Sharing the kinetic energy among the terms of the potential −2/√r + r²

In the continuum in three dimensions, H = −∇² + V(r) (ħ = 1, mass ½), with V(r) = −2/√r + r². Bound the lowest level E for ℓ = 0, ℓ = 1 and ℓ = 3 by splitting H into two one-term problems. Errors, in brackets, are relative to the kinetic energy.

Bounds are rounded outwards (lower ones down, upper ones up), and the scaled levels ε are rounded down. Errors come from the printed numbers.

Give each term a share x of T = −∇². The lowest level of a sum is at least the sum of the lowest levels, which by scaling are 2^(4/3) ε/x^(1/3) for −2/√r and √x ε for r². Each ε is the level for coefficients of unit size. It depends on λ, where the centrifugal term is (λ² − ¼)/r². For r², ε = 2 + 2λ. Validated node counts bound ε from below in the other cases. The best shares make ⟨T⟩ equal in the pieces' own ground states. Next, λ²/r² can have its own shares y, so that a piece's kinetic part is proportional to x(−d²/dr² − 1/(4r²)) + yλ²/r², and its own λ is λ√(y/x). The best y make the pieces agree on ⟨1/r²⟩ too. Moments are uncertified, as is a piece's slack, which is its energy in the true state minus its lowest level. Errors are measured from the middle of the true level's interval.

For ℓ = 0, λ = 0.5, and the true level has 0.897711 < E < 0.897712, ⟨T⟩ ≈ 1.80 and ⟨1/r²⟩ ≈ 2.62. With ε = −0.438042 and 3, equal shares give −1.391 + 2.121, or E ≥ 0.73 (9.3%), and ⟨T⟩ ≈ 0.927 and 2.12. Shares 0.304 and 0.696 give −1.6416 + 2.5028, or E ≥ 0.861 (2.0%), with ⟨T⟩ ≈ 1.80 and 1.80, and ⟨1/r²⟩ ≈ 3.19 and 2.40. With both kinds of share:
term | x | y | own λ | ε | level | ⟨1/r²⟩ | share of slack
−2/√r | 0.23 | 0.429 | 0.68286 | −0.396254 | −1.6297 | 2.64 | 78%
r² | 0.77 | 0.571 | 0.43057 | 2.86113 | 2.5106 | 2.65 | 22%
This sums to E ≥ 0.880 (0.98%), so y removes 52% of the error. The radial function exp(−½(r/b)²) has ⟨H⟩ ≈ 1.5/b² − 2.04553/√b + 1.5b². At b = 0.915 that is 1.79163 − 2.13843 + 1.25584, so E ≤ 0.910 (0.68%). The radial function exp(−½(r/b)^1.8) has ⟨H⟩ ≈ 1.241215/b² − 1.967167/√b + 1.82293b². At b = 0.831 that is 1.797401 − 2.157947 + 1.258844, so E ≤ 0.89830 (0.033%).

For ℓ = 1, λ = 1.5, and the true level has 3.273939 < E < 3.273940, ⟨T⟩ ≈ 2.73 and ⟨1/r²⟩ ≈ 0.746. With ε = −0.286611 and 5, equal shares give −0.910 + 3.536, or E ≥ 2.62 (24%), and ⟨T⟩ ≈ 0.607 and 3.54. Shares 0.162 and 0.838 give −1.3248 + 4.5771, or E ≥ 3.252 (0.80%), with ⟨T⟩ ≈ 2.73 and 2.73, and ⟨1/r²⟩ ≈ 0.857 and 0.728. With both kinds of share:
term | x | y | own λ | ε | level | ⟨1/r²⟩
−2/√r | 0.09 | 0.204 | 2.2583 | −0.233746 | −1.31433 | 0.749
r² | 0.91 | 0.796 | 1.4029 | 4.8058 | 4.58444 | 0.747
This sums to E ≥ 3.2701 (0.14%), so y removes 82% of the error. The radial function r exp(−½(r/b)^1.9) has ⟨H⟩ ≈ 2.237005/b² − 1.662439/√b + 2.796367b². At b = 0.905 that is 2.731302 − 1.747517 + 2.290294, so E ≤ 3.27408 (0.0051%).

For ℓ = 3, λ = 3.5, and the true level has 7.567692 < E < 7.567693, ⟨T⟩ ≈ 4.68 and ⟨1/r²⟩ ≈ 0.299. With ε = −0.184006 and 9, equal shares give −0.5842 + 6.3640, or E ≥ 5.77 (38%), and ⟨T⟩ ≈ 0.389 and 6.36. Shares 0.0774 and 0.9226 give −1.0880 + 8.6447, or E ≥ 7.556 (0.25%), with ⟨T⟩ ≈ 4.69 and 4.68, and ⟨1/r²⟩ ≈ 0.325 and 0.297. With both kinds of share:
term | x | y | own λ | ε | level | ⟨1/r²⟩
−2/√r | 0.035 | 0.0885 | 5.5655 | −0.140308 | −1.0808525 | 0.299
r² | 0.965 | 0.9115 | 3.4016 | 8.80319 | 8.6477621 | 0.299
This sums to E ≥ 7.56690 (0.017%), so y removes 93% of the error. The radial function r³ exp(−½(r/b)²) has ⟨H⟩ ≈ 4.5/b² − 1.424566/√b + 4.5b². At b = 0.98 that is 4.685548 − 1.439029 + 4.321800, so E ≤ 7.56832 (0.013%).